Choosing moments to bound the energy of a seven-site cluster with 11 bonds in the attractive Hubbard model

The seven sites have one orbital each, and the 11 bonds are 1–2–3–4–5–6, 1–4, 1–5, 1–6, 2–4, 2–5 and 2–7. The Hamiltonian is H = −t Σ hᵢⱼ + U Σ nᵢ↑nᵢ↓, where hᵢⱼ = Σσ (c†ᵢσ cⱼσ + h.c.) hops along a bond. Here t = 1 and U = −4, so energies are in units of t.

E₀ is the lowest energy of this finite lattice model with five electrons. Which of 10 families of constraints raise a lower bound on it most cheaply?

Bounds are rounded outwards (lower ones down, upper ones up). Unless stated otherwise, gaps and percentages come from the printed numbers.

The one-electron levels are −3.624, −1.096, −0.307, 0.581, 1, 1.340 and 2.106, so five free electrons leave an open shell, with one in the orbital at −0.307, at a total of −9.75. With the interaction, the best determinant found gives E₀ ≤ −13.7955, and a Lanczos vector of spin 1/2 over 735 determinants gives E₀ ≤ −14.4014. Their difference, 0.6059, serves as the correlation energy.

A ground state chosen with total Sᶻ = ½ makes the matrix ⟨A†B⟩ positive semidefinite for A, B in any list of operators, and has ⟨A†(Σnᵢ − 5)⟩ = ⟨A†(Sᶻ − ½)⟩ = 0, so the least ⟨H⟩ under these conditions is a lower bound. The first list has 1, cᵢσ, nᵢ, nᵢ↑nᵢ↓, cᵢ↑cᵢ↓, the spins Sᵢ and their adjoints. Operators that lead to an impossible sector are set to annihilate the state. Averaging over the symmetry (1↔5) leaves 223 unknown moments, and the bound is −17.7472, which up to rounding is the free value plus U for two pairs. No state has the optimal moments found. They make site 1 empty, single and double with probabilities p₀ = 0.6986, p₁ = 0.0003 and p₂ = 0.3011, for which Cauchy–Schwarz limits √(⟨h₁₂⟩² + ⟨h₁₄⟩² + ⟨h₁₅⟩² + ⟨h₁₆⟩²) to √(8p₁)(√p₀ + √p₂) = 0.07, yet they have √(0.463² + 0.574² + 1.205² + 1.156²) = 1.83.

At site 1 the equations of motion are
  [c₁↑, H] = −c₂↑ − c₄↑ − c₅↑ − c₆↑ − 4n₁↓c₁↑,
  [n₁↓c₁↑, H] = −4n₁↓c₁↑ − (n₁↓c₂↑ − S⁻₁c₂↓ + c†₂↓c₁↑c₁↓) − (n₁↓c₄↑ − S⁻₁c₄↓ + c†₄↓c₁↑c₁↓) − (n₁↓c₅↑ − S⁻₁c₅↓ + c†₅↓c₁↑c₁↓) − (n₁↓c₆↑ − S⁻₁c₆↓ + c†₆↓c₁↑c₁↓).
They suggest some of these 10 candidates, each taken together with adjoints, spin-rotated images and i ↔ j:
- Hubbard operators: nᵢ↓cᵢ↑ on the 7 sites
- bond hops: c†ᵢσ cⱼσ′ on the 11 bonds
- bond pairs: cᵢσ cⱼσ′ on the 11 bonds
- charge-dressed electrons: nᵢcⱼ↑ on the 11 bonds
- pair-dressed holes: c†ⱼ↓cᵢ↑cᵢ↓ on the 11 bonds
- spin-3/2 operators: S⁺ᵢcⱼ↓ on the 11 bonds
- spin twists: Sᵢ×Sⱼ on the 11 bonds
- distant spin dressings: Sᶻᵢcₖ↑ + S⁻ᵢcₖ↓ on the 8 pairs i, k two bonds apart
- distant charge dressings: nᵢcₖ↑ on the 8 pairs i, k two bonds apart
- three-site density matrices: ρ ⪰ 0 on the 18 connected triples

Each round tries every candidate left. The table gives the share of the remaining gap that it closes, and in brackets the moments that it adds. Of those that close at least 2% and a third of the round's largest share, the best per added moment is kept. A row ends when its family is kept, and too large means over 3500 moments. We stop after six rounds. Figures for sets whose bounds aren't printed use unrounded values.

candidate | round 1 | round 2 | round 3 | round 4 | round 5 | round 6
Hubbard operators | 78% (94)
bond hops | 77% (522) | 33% (492) | 24% (402) | 9% (367) | 11% (309) | 6% (180)
bond pairs | 0% (282) | 0% (252) | 0.1% (214) | 0.3% (165) | 0.2% (165) | <0.1% (92)
charge-dressed electrons | 0% (383) | 41% (429)
pair-dressed holes | 0% (347) | 43% (451) | 58% (597)
spin-3/2 operators | 1% (620) | 4% (694) | 8% (895) | 9% (1100) | 7% (1306) | too large
spin twists | 0% (101) | 0% (101) | 0.1% (101) | 0% (101) | <0.1% (101) | <0.1% (30)
distant spin dressings | 1% (283) | 11% (345) | 8% (652) | 4% (887) | 8% (945) | too large
distant charge dressings | 0% (264) | 15% (320) | 22% (408) | 22% (568)
three-site density matrices | 75% (1855) | 58% (1773) | 53% (1512) | 43% (1271) | 51% (1229)

round | added | moments | largest block | seconds for the kept set | E₀ ≥ | gap/correlation energy
1 | Hubbard operators | 317 | 17 | 0.1 | −15.1261 | 120%
2 | charge-dressed electrons | 746 | 27 | 0.3 | −14.8284 | 70%
3 | pair-dressed holes | 1343 | 42 | 1.4 | −14.5808 | 30%
4 | distant charge dressings | 1911 | 51 | 6.3 | −14.5405 | 23%
5 | three-site density matrices | 3140 | 51 | 18 | −14.4702 | 11%
6 | bond hops | 3320 | 51 | 22 | −14.4660 | 11%

The pair-dressed holes work together with the Hubbard operators: they raise the bound by under 0.001 in round 1, but by 0.313 in round 2. Once the Hubbard operators are in, the gain from bond hops falls from 2.580 to 0.236. Leaving one family out of the final set multiplies its gap by 2.3 (Hubbard operators), 1.66 (charge-dressed electrons), 2.1 (pair-dressed holes), 1.47 (distant charge dressings), 1.92 (three-site density matrices) and 1.07 (bond hops).

Here are some uncertified moments of the optima found, beside the symmetry-averaged trial state's. Spin correlations are left out where the energy needn't fix them yet.

moment | round 1 | round 2 | round 6 | trial state
⟨n₁⟩ | 0.599 | 0.585 | 0.553 | 0.555
⟨n₂⟩ | 0.792 | 0.789 | 0.752 | 0.723
⟨n₃⟩ | 0.738 | 0.674 | 0.545 | 0.422
⟨n₄⟩ | 0.683 | 0.632 | 0.589 | 0.574
⟨n₆⟩ | 0.734 | 0.785 | 0.734 | 0.654
⟨n₁↑n₁↓⟩ | 0.175 | 0.157 | 0.137 | 0.133
⟨n₂↑n₂↓⟩ | 0.244 | 0.228 | 0.203 | 0.190
⟨n₃↑n₃↓⟩ | 0.255 | 0.220 | 0.141 | 0.070
⟨n₄↑n₄↓⟩ | 0.214 | 0.179 | 0.135 | 0.121
⟨n₆↑n₆↓⟩ | 0.251 | 0.278 | 0.234 | 0.185
⟨h₁₂⟩ | 0.514 | 0.533 | 0.527 | 0.507
⟨h₁₄⟩ | 0.608 | 0.631 | 0.629 | 0.628
⟨h₁₅⟩ | 0.956 | 0.956 | 0.986 | 1.006
⟨h₁₆⟩ | 0.900 | 0.862 | 0.881 | 0.887
⟨h₂₃⟩ | 0.781 | 0.801 | 0.733 | 0.726
⟨S₁·S₂⟩ | – | – | −0.016 | −0.019
⟨S₁·S₄⟩ | – | – | −0.024 | −0.026
⟨S₁·S₅⟩ | – | – | −0.063 | −0.065
⟨S₁·S₆⟩ | – | – | −0.050 | −0.048

The mean occupations per one-electron orbital, each rounded on its own, are:

level | round 1 | round 2 | round 6 | trial state
−3.624 | 1.929 | 1.923 | 1.904 | 1.903
−1.096 | 1.526 | 1.527 | 1.497 | 1.438
−0.307 | 1.054 | 1.006 | 1.181 | 1.318
0.581 | 0.247 | 0.274 | 0.165 | 0.095
1.000 | 0.121 | 0.107 | 0.060 | 0.052
1.340 | 0.092 | 0.102 | 0.119 | 0.123
2.106 | 0.031 | 0.061 | 0.075 | 0.071

With the multipliers checked in interval arithmetic, the families kept give −14.4660 ≤ E₀ ≤ −14.4014. For other values of U, here is the bracket with the first list and Hubbard operators, and the share of it that one more family closes. Families that would need 1800 moments or more in the original model are left out.

U | −8 | −2 | 1 | 2 | 4 | 8 | 16
E₀ ≤ | −21.034 | −11.714 | −9.035 | −8.470 | −7.663 | −6.770 | −6.032
E₀ ≥ | −22.179 | −12.025 | −9.094 | −8.638 | −8.035 | −7.364 | −6.772
bond hops | 23% | 43% | 27% | 26% | 26% | 24% | 22%
bond pairs | 0% | 0% | 0% | 0% | 0.1% | 1% | 2%
charge-dressed electrons | 36% | 51% | 52% | 44% | 37% | 36% | 39%
pair-dressed holes | 42% | 47% | 41% | 33% | 25% | 18% | 14%
spin-3/2 operators | 8% | 6% | 13% | 11% | 8% | 6% | 4%
spin twists | 0% | 0% | 0% | 0% | 0% | 0% | 0%
distant spin dressings | 8% | 19% | 48% | 46% | 46% | 47% | 48%
distant charge dressings | 14% | 20% | 19% | 16% | 15% | 15% | 15%